Sturmian bounds for H₆⁵⁺ as a piece of the face-centred cubic lattice

Nuclei 1–6, each of charge 1, are fixed at (0,0,1), (0,1,0), (0,2,1), (1,0,2), (1,2,2) and (2,1,2), in units of 2.5/√2. An electron in ℝ³, at distances r₁, …, r₆ from them, has H = −½Δ − 1/r₁ − … − 1/r₆ in atomic units. We enclose its ground energy E.

Bounds are rounded outwards (lower ones down, upper ones up), and the ratios Mv/v up for E's lower bound and down for its upper one. Gaps and percentages of −E come from the printed bounds.

The point group C₂v makes the sites within {1,3,4,5} and {2,6} equivalent. The table gives the distances Rᵢⱼ, the potential of the other charges Zⱼ, and ⟨H⟩ (rounded up) in each nucleus's own 1s orbital. Distances, overlaps and matrices are shown rounded, but used unrounded.
site | to 1 | to 2 | to 3 | to 4 | to 5 | to 6 | Σ Zⱼ/Rᵢⱼ | 1s energy
1 | 0 | 2.5 | 3.54 | 2.5 | 4.33 | 4.33 | 1.54 | −2.02
2 | 2.5 | 0 | 2.5 | 4.33 | 4.33 | 5 | 1.46 | −1.94
Site 1 gives E ≤ −2.02, and merging all 6 units of charge gives E ≥ −18.

In the inner product of −½Δ + k²/2, k/rᵢ = Σₙ Pᵢₙ/n, where Pᵢₙ projects on the n² Sturmians of shell n about site i (hydrogen orbitals, all with exponent k). So H ≥ −k²/2 exactly when K = Σ ZᵢPᵢₙ/n is at most k (Birman–Schwinger). Past shell N, replacing 1/n by 1/(N+1) raises K and gives a lower bound on E, while replacing it by 0 gives an upper bound. As Σₙ Pᵢₙ = 1, either leaves a finite matrix.

For N = 1, K ≤ 3 + ½Σ ZᵢPᵢ₁, and that sum's nonzero eigenvalues are those of Mᵢⱼ = S(Rᵢⱼ)Zⱼ, with the overlap S(R) = (1+kR)e^(−kR). For a positive v, the top one lies between the least and greatest (Mv)ᵢ/vᵢ (Collatz–Wielandt). At k = 3.55, S(2.5) = 0.0014 and the rest are under 0.0005. With v = 1 the greatest ratio is 1.003. So K ≤ 3 + 1.003/2 ≤ 3.55, and E ≥ −6.30125.
For the upper bound, K ≥ Σ ZᵢPᵢ₁. At k = 1.35, S(2.5) = 0.150, S(3.54) = 0.049, S(4.33) = 0.020 and S(5) = 0.0091. Here are M, with its columns summed over equivalent sites, and a v:
M | 1,3,4,5 | 2,6 | v | Mv/v
1 | 1.218 | 0.170 | 5 | 1.353
2 | 0.339 | 1.009 | 4 | 1.432
So K reaches 1.353 ≥ 1.35, and E ≤ −0.91125.

More shells, with k tuned, give these bounds in interval arithmetic. Only functions invariant under C₂v are needed, as the ground state is positive.
N | functions | tail 6/(N+1) | lower | upper | gap/(−E) | time
1 | 2 | 3 | −6.14 | −0.93 | 226% | 20 ms
2 | 9 | 2 | −3.60 | −1.31 | 99% | 20 ms
3 | 24 | 3/2 | −2.71 | −1.73 | 43% | 20 ms
4 | 50 | 6/5 | −2.44 | −2.05 | 17% | 30 ms
6 | 147 | 6/7 | −2.332 | −2.265 | 2.9% | 60 ms
8 | 324 | 2/3 | −2.318 | −2.291 | 1.2% | 0.2 s
12 | 1014 | 6/13 | −2.3103 | −2.3025 | 0.34% | 2.1 s
15 | 1920 | 3/8 | −2.3089 | −2.3049 | 0.17% | 7.7 s
From N = 8 to 15 the gap falls like N^−3.0. The upper bound passes site 1's −2.02 by N = 4. An uncertified Ritz calculation in 294 Gaussians gives −2.3074.

A cut only misprices the weight beyond it. Here, uncertified, are the N = 15 trial state's weights ⟨Pᵢₙ⟩ in percent, the Gaussians' ⟨1/rᵢ⟩ = −∂E/∂Zᵢ, and the same derivative of the N = 2 lower bound.
site | n=1 | 2 | 3 | 4 | 5 | 6 | n>6 | ⟨1/rᵢ⟩ | at N=2
1 | 11.8 | 16.5 | 22.1 | 22.8 | 14.8 | 6.3 | 5.7 | 0.479 | 1.16
2 | 6.8 | 12.1 | 20.5 | 23.6 | 17.7 | 10.4 | 8.9 | 0.404 | 1.14
So ⟨−½Δ⟩ ≈ −2.307 + 4×0.479 + 2×0.404 ≈ 0.42. Cutting only some sites from 8 shells to 2 drops the lower bound from −2.318 to −3.026 for {1,3,4,5} (31% of −E) and −2.589 for {2,6} (12%).

Taking one nucleus away, with the others fixed, releases its repulsion less the rise in E:
removed | N | new E | repulsion lost | net energy released
1 | 8 | [−1.975, −1.951] | [1.5447, 1.5448] | [1.186, 1.215]
2 | 10 | [−2.007, −1.995] | [1.4618, 1.4619] | [1.147, 1.164]
Losing nucleus 1 provably releases most among these.